O(4) quantum rotors on the honeycomb lattice with second neighbours

Each site of the infinite honeycomb lattice with second neighbours (short bonds to first and long bonds to second neighbours) has a unit vector n with 4 components, whose squared angular momentum L² has levels l(l + 2). A site has 3 short bonds and 6 long bonds.
H = ½ Σ L_i² − 3 Σ_short n_i·n_j − ¾ Σ_long n_i·n_j.
Bound the ground-state energy per site, e.

Bounds are rounded outwards (lower ones down, upper ones up). Gaps come from the printed bounds.

Write the coupling as −(27/4)n·γn, where the matrix γ has 2/9 on short bonds and 1/18 on long bonds. Then −1 ≤ γ ≤ 1, and dropping L² gives e ≥ −27/4. Next give each bond the share |γ_ij| of its ends' kinetic energy. Its ground state is rotation invariant, and there it is |γ_ij| times the pendulum L² − (27/2) cos θ, with cos θ = n_i·n_j, which is tridiagonal on the zonal harmonics C_l, since cos θ C_l = ((l + 2)C_(l+1) + l C_(l−1))/(2l + 2). Its off-diagonal entries are negative, so putting any positive numbers in place of the C_l bounds it by the least ratio of a row's value to its C_l. Successive ratios C_l/C_(l−1) = 0.521, 0.352, 0.247, 0.182, 0.165, 1, 1, … give at least −7.043. The shares add up to ½ per site, so e ≥ −3.522.

Completing a square gives L_i² ≥ div F_i − F_i² for any tangent field F_i. For a matrix B = b(γ), let F_i be the part of (Bn)_i tangent to the sphere, and s = n_i·(Bn)_i. Then L_i² ≥ 3(B_ii − s) + s² − (Bn)_i², and s² − 3s ≥ −9/4. What is left of H is a quadratic form in unit vectors, which its extreme eigenvalue bounds, so
e ≥ (3/2) tr b − 9/8 − ½ max(b² + (27/2)γ),
with the trace taken per site and the maximum over −1 ≤ γ ≤ 1. Closed walks, with steps u = 2/9 and v = 1/18, give tr γ² = 3u² + 6v² = 1/6, tr γ³ = 18u²v + 12v³ = 25/486, tr γ⁴ = 15u⁴ + 180u²v² + 90v⁴ ≈ 0.0649, tr γ⁵ = 240u⁴v + 1260u²v³ + 360v⁵ ≈ 0.0434 and tr γ⁶ = 93u⁶ + 3240u⁴v² + 9450u²v⁴ + 2040v⁶ ≈ 0.0401, while tr γ = 0.
b = 3.08 − 2.19γ has tr b = 3.08 and b² + (27/2)γ = 9.4864 + 0.0096γ + 4.7961γ² ≤ 14.293, so e ≥ −3.652.
b = 3.66 − 2.12γ − 1.25γ² has tr b ≈ 3.45167 and b² + (27/2)γ = 13.3956 − 2.0184γ − 4.6556γ² + 5.3γ³ + 1.5625γ⁴ ≤ 13.585, so e ≥ −2.740.
b = 3.68 − 1.89γ − 0.96γ² − 0.59γ³ has tr b ≈ 3.48965 and b² + (27/2)γ = 13.5424 − 0.4104γ − 3.4935γ² − 0.7136γ³ + 3.1518γ⁴ + 1.1328γ⁵ + 0.3481γ⁶ ≤ 13.558, so e ≥ −2.670.
The spherical model's b = √(13.5 − (27/2)γ) has tr b ≥ 3.5588 by Gauss quadrature, so e ≥ −2.537, which is the spin-wave energy less 9/8.

From above, independent rotors with |ψ|² = exp(κ cos θ) have ⟨cos θ⟩ = m(κ) = I₂(κ)/I₁(κ) and energy (3/8)κm − (27/4)m². At κ = 6.1, m = 0.7664 and e ≤ −2.211. If |ψ|² is the distribution of the directions of correlated Gaussian vectors, the bound is only −1.747.

The table collects the lower bounds, by the degree of b. Gaps to −2.211 are relative to the best trial state's |e|, 2.211.
method | e ≥ | gap | seconds
single bonds | −3.522 | 59% | –
degree 1 | −3.652 | 65% | 0.005
degree 2 | −2.740 | 24% | 0.01
degree 3 | −2.670 | 21% | 0.01
degree 5 | −2.573 | 16% | 0.02
degree 8 | −2.546 | 15% | 0.08
square root | −2.537 | 15% | 0.2
So −2.537 ≤ e ≤ −2.211. Second-order perturbation theory gives −(3/2 × 9 + 3 × 9/16)/12 ≈ −1.266, above a trial state. Spin waves give −27/4 + 3/2 × 3.559 ≈ −1.41, above a trial state.

With N components, the coupling scaled as N(N − 1), and the better lower bound's gap relative to the size of the upper bound:
N | factor | e ≥ (bonds) | e ≥ (square root) | e ≤ | state | gap
2 | 1/6 | −0.631 | −0.524 | −0.434 | product | 21%
3 | 1/2 | −1.801 | −1.359 | −1.167 | product | 16%
5 | 5/3 | −5.79 | −4.07 | −3.56 | product | 14%
9 | 6 | −20.38 | −13.64 | −12.12 | product | 13%
16 | 20 | −67.10 | −43.76 | −40.06 | Gaussian | 9.2%
32 | 248/3 | −275.19 | −176.59 | −169.02 | Gaussian | 4.5%